The mixture A₅B₄C₃ in a three-dimensional trap, with Gaussian forces

Five bosons A of mass 6, four bosons B of mass 1 and three bosons C of mass 1 move in ℝ³, each with p²/2m + ½mx² (ħ = ω = 1). A pair at distance r has V = 0.2 exp(−r²/2.25) for AA, V = 0.8 exp(−r²/2.25) for AB, V = 0.2 exp(−r²/2.25) for AC, V = −0.4 exp(−r²/2.25) for BB, V = 0.2 exp(−r²/2.25) for BC and V = 0.2 exp(−r²/2.25) for CC. E is the ground-state energy.

Bounds, including those on the pairs' levels, are rounded outwards (lower ones down, upper ones up). The gap and percentages come from the printed numbers.

The total mass is 30 + 4 + 3 = 37. Post's identity makes H − 3/2 a sum of pair terms ½wp² + ½kr² + V, with k = mm′/37 and w = (m + m′)²/(37mm′). Bazley's projection certifies their levels.
pair | number | k | w | √(wk) | first order | level ≥
AA | 10 | 36/37 | 4/37 | 0.3243 | 0.4865 + 0.1626 | 0.6479
AB | 20 | 6/37 | 49/222 | 0.1892 | 0.2838 + 0.4275 | 0.6077
AC | 15 | 6/37 | 49/222 | 0.1892 | 0.2838 + 0.1069 | 0.3846
BB | 6 | 1/37 | 4/37 | 0.05405 | 0.0811 − 0.1541 | −0.1376
BC | 12 | 1/37 | 4/37 | 0.05405 | 0.0811 + 0.0770 | 0.1378
CC | 3 | 1/37 | 4/37 | 0.05405 | 0.0811 + 0.0770 | 0.1378
So E ≥ 1.5 + 10 × 0.6479 + 20 × 0.6077 + 15 × 0.3846 − 6 × 0.1376 + 12 × 0.1378 + 3 × 0.1378 = 27.1434.

The internal kinetic energy of A₅, B₄ and C₃ can be reshared, since any normalized mix of pᵢ − P/N, pⱼ − P′/N′ and two species' relative momentum is conjugate to r, with P and P′ their total momenta. A share s from N bosons of total mass M gives like pairs w = 4s/M, and n unlike pairs √w = Σ√(s(N − 1)²/Mn) + √((M + M′)²/37MM′n). A gives 0.891 (was 30/37) to AA, 0.04 (was 4/37) to AB and 0.069 (was 3/37) to AC; B gives 0.41 (was 30/37) to AB, 0.534 (was 4/37) to BB and 0.056 (was 3/37) to BC; C gives 0.88 (was 30/37) to AC, 0.07 (was 4/37) to BC and 0.05 (was 3/37) to CC (1.0 s to optimize).
pair | w, rounded down | √(wk) | first order | level ≥
AA | 0.891 × 2/15 ≥ 0.11880 | 0.3400 | 0.5100 + 0.1611 | 0.6699
AB | [√(0.04 × 2/75) + √(0.41 × 9/80) + √(289/22200)]² ≥ 0.13069 | 0.1456 | 0.2184 + 0.4835 | 0.5710
AC | [√(0.069 × 8/225) + √(0.88 × 4/45) + √(121/5550)]² ≥ 0.22740 | 0.1920 | 0.2880 + 0.1061 | 0.3881
BB | 0.534 × 1 ≥ 0.53400 | 0.1201 | 0.1802 − 0.0779 | 0.0756
BC | [√(0.056 × 3/16) + √(0.07 × 1/9) + √(49/5328)]² ≥ 0.082116 | 0.04711 | 0.0707 + 0.0846 | 0.1310
CC | 0.05 × 4/3 ≥ 0.066666 | 0.04245 | 0.0637 + 0.0904 | 0.1266
Now E ≥ 1.5 + 10 × 0.6699 + 20 × 0.5710 + 15 × 0.3881 + 6 × 0.0756 + 12 × 0.1310 + 3 × 0.1266 = 27.8459.

From above take exp(−½Σar²), with a = 0.93 for AA, 0.061 for AB, 0.14 for AC, 0.072 for BB, 0.013 for BC and 0.011 for CC. A pair has ⟨r²⟩ = (3/2)R and ⟨exp(−r²/2.25)⟩ = (1 + R/2.25)^(−3/2), where R is its resistance in a network of conductances a. Modes within A have stiffness 5 × 0.93 + 4 × 0.061 + 3 × 0.14 = 5.314, within B have stiffness 5 × 0.061 + 4 × 0.072 + 3 × 0.013 = 0.632 and within C have stiffness 5 × 0.14 + 4 × 0.013 + 3 × 0.011 = 0.785. Energies are rounded up.
pair | R | (3/4)a(1/m + 1/m′) | (3/4)kR | ⟨V⟩ | all such pairs
AA | 2/5.314 ≈ 0.37636 | 0.23250 | 0.27465 | 0.15859 | 6.65740
AB | (4/5)/5.314 + (3/4)/0.632 + 1/1.3652 ≈ 2.0697 | 0.05338 | 0.25173 | 0.30074 | 12.11700
AC | (4/5)/5.314 + (2/3)/0.785 + 1/2.238 ≈ 1.4466 | 0.12250 | 0.17594 | 0.09498 | 5.90130
BB | 2/0.632 ≈ 3.1646 | 0.10800 | 0.06415 | −0.10714 | 0.39006
BC | (3/4)/0.632 + (2/3)/0.785 + 1/0.9277 ≈ 3.1139 | 0.01950 | 0.06312 | 0.05434 | 1.64352
CC | 2/0.785 ≈ 2.5478 | 0.01650 | 0.05165 | 0.06424 | 0.39717
With the centre of mass, E ≤ 28.6065.

So 27.8459 ≤ E ≤ 28.6065. The gap 0.7606 is 7.2% of the trial state's Σ|⟨V⟩| = 10.5, and resharing closed 48% of Post's. Gaussians of the unrounded widths overshoot the reshared levels by totals of 0.0008 for AA, 0.5765 for AB, 0.0108 for AC, 0.0478 for BB, 0.0749 for BC and 0.0267 for CC, leaving 0.0231 for the trial state's extra kinetic energy and rounding. Repulsion wins, as E is above the free 18.

Changing only AB gives:
V for AB | A's share to AB | Post | reshared | upper
−0.8 exp(−r²/2.25) | 0.313 | 10.703 | 11.140 | 11.463
0.4 exp(−r²/2.25) | 0.054 | 24.435 | 25.023 | 25.278
1.6 exp(−r²/2.25) | 0.056 | 30.329 | 30.941 | 33.702